The order of the levels of a Coulomb potential with a Gaussian core

In the continuum in three dimensions, H = −½∇² + V(r) in atomic units, with V(r) = −1/r + 10e^(−r²). A level's label starts with its number of radial nodes plus ℓ + 1. In what order do the lowest levels come, and how short a proof does each step have?

Bounds are rounded outwards (lower ones down, upper ones up), and each staircase's heights away from the curve that it bounds, sometimes with an extra margin. Gaps between levels come from the printed numbers.

At a fixed energy ε, w = √r times the radial function obeys w″ = Qw in the variable ln r, with Q = (ℓ + ½)² + 2r²(V − ε). By Sturm's theorem its zeros count the sector's levels below ε, and raising Q can only remove zeros. So a staircase above Q can prove that one level is below ε, and a staircase below Q that the next is above. The table lists consecutive levels from a validated integration, with the running number of states, not counting spin. It then gives the gap to the next level, between the middles of their intervals and relative to the lower one's binding energy, a separating ε, and the fewest steps found for the two staircases, with at most 60 each and round radii.

level | E between | states | gap | ε | steps
1s | −0.1633 and −0.1632 | 1 | 34% | −0.14 | 10 + 3
2p | −0.1070 and −0.1069 | 4 | 39% | −0.09 | 9 + 5
2s | −0.06540 and −0.06539 | 5 | 15% | −0.06 | 21 + 8
3d | −0.05529 and −0.05528 | 10 | 11% | −0.052 | 17 + 31
3p | −0.04942 and −0.04941 | 13 | 29% | −0.042 | 12 + 11
3s | −0.03519 and −0.03518 | 14 | 11% | −0.0324 | 26 + 14
4f | −0.031250 and −0.031249 | 21 | 0.50% | – | none found
4d | −0.031095 and −0.031094 | 26 | 8.3% | −0.03 | 44 + 42
4p | −0.02852 and −0.02851 | 29 | – | – | –

Two of these pairs of staircases are written out below. On a step of height ±k², let a be k times its length in ln r. Then y = w′/w becomes k(y + k tanh a)/(k + y tanh a) for +k², and k(y − k tan a)/(k + y tan a) for −k². A finite first step starts w at y = k, and the last step adds a zero if it's entered with y < −k. A wall is an infinitely high step, which starts w at zero or ends the count. Each row gives the radius where a step ends, its height (proved in interval arithmetic), a, the new y and the zeros so far. The proof itself uses unrounded a and y.

For 2s < −0.06, Q = 0.25 − 2r + 0.12r² + 20r²e^(−r²), and a staircase above Q must give at least two zeros:
r | height | a | y | zeros
1.45 | 5.78 | – | 2.404 | 0
1.7 | 2.74 | 0.2633 | 2.060 | 0
1.9 | 0.41 | 0.07122 | 1.714 | 0
2.1 | −1.16 | 0.1078 | 1.362 | 0
2.3 | −2.34 | 0.1392 | 1.021 | 0
2.6 | −3.18 | 0.2186 | 0.5542 | 0
2.95 | −3.98 | 0.2520 | 0.03791 | 0
3.4 | −4.57 | 0.3035 | −0.6281 | 0
4 | −5.16 | 0.3692 | −1.688 | 0
6.7 | −5.82 | 1.244 | 8.266 | 1
10 | −7.74 | 1.114 | 0.3693 | 1
11 | −7.22 | 0.2561 | −0.3227 | 1
12 | −6.46 | 0.2212 | −0.9204 | 1
13 | −5.46 | 0.1870 | −1.472 | 1
14 | −4.22 | 0.1522 | −2.008 | 1
15.5 | −1.91 | 0.1407 | −2.775 | 1
17 | 0.94 | 0.08956 | −3.612 | 1
19 | 5.58 | 0.2627 | −4.949 | 1
22 | 14.34 | 0.5552 | −8.917 | 1
31 | 53.58 | 2.510 | 8.373 | 2
∞ | wall | – | – | 2

For 3d > −0.06, Q = 6.25 − 2r + 0.12r² + 20r²e^(−r²), and a staircase below Q must give no zeros:
r | height | a | y | zeros
2.15 | 3.41 | – | 1.847 | 0
3.5 | 0.72 | 0.4135 | 1.177 | 0
4.7 | −0.5 | 0.2085 | 0.7596 | 0
5.9 | −1.38 | 0.2671 | 0.3723 | 0
12 | −2.09 | 1.026 | −1.414 | 0
14.5 | −0.48 | 0.1311 | −2.060 | 0
18.5 | 2.47 | 0.3829 | −2.850 | 0
∞ | 10.31 | – | k ≈ 3.211 | 0

For 3p < −0.042, Q = 2.25 − 2r + 0.084r² + 20r²e^(−r²), and a staircase above Q must give at least two zeros:
r | height | a | y | zeros
1.85 | 7.75 | – | 2.784 | 0
2.35 | 1.08 | 0.2486 | 1.838 | 0
3 | −1.54 | 0.3030 | 0.9909 | 0
3.8 | −2.97 | 0.4074 | 0.1981 | 0
4.8 | −4.13 | 0.4748 | −0.8060 | 0
8.9 | −5.41 | 1.436 | 11.54 | 1
15 | −8.84 | 1.552 | −0.7069 | 1
17.5 | −7.02 | 0.4084 | −2.095 | 1
20 | −4.14 | 0.2717 | −3.733 | 1
24 | 2.64 | 0.2962 | −9.645 | 1
34 | 31.36 | 1.951 | 6.524 | 2
∞ | wall | – | – | 2

For 3s > −0.042, Q = 0.25 − 2r + 0.084r² + 20r²e^(−r²), and a staircase below Q must give at most two zeros:
r | height | a | y | zeros
0.5 | 0.1 | – | 0.3162 | 0
1.4 | 3.1 | 1.813 | 1.697 | 0
1.8 | −0.6 | 0.1947 | 1.078 | 0
2.25 | −3.2 | 0.3992 | 0.2581 | 0
2.95 | −4.9 | 0.5996 | −1.162 | 0
3.9 | −6.3 | 0.7007 | −5.382 | 0
7.7 | −10.2 | 2.173 | −0.2116 | 1
19 | −11.7 | 3.089 | −0.03314 | 2
23 | −7.5 | 0.5232 | −1.624 | 2
28.5 | −1.4 | 0.2537 | −2.998 | 2
∞ | 11.4 | – | k ≈ 3.376 | 2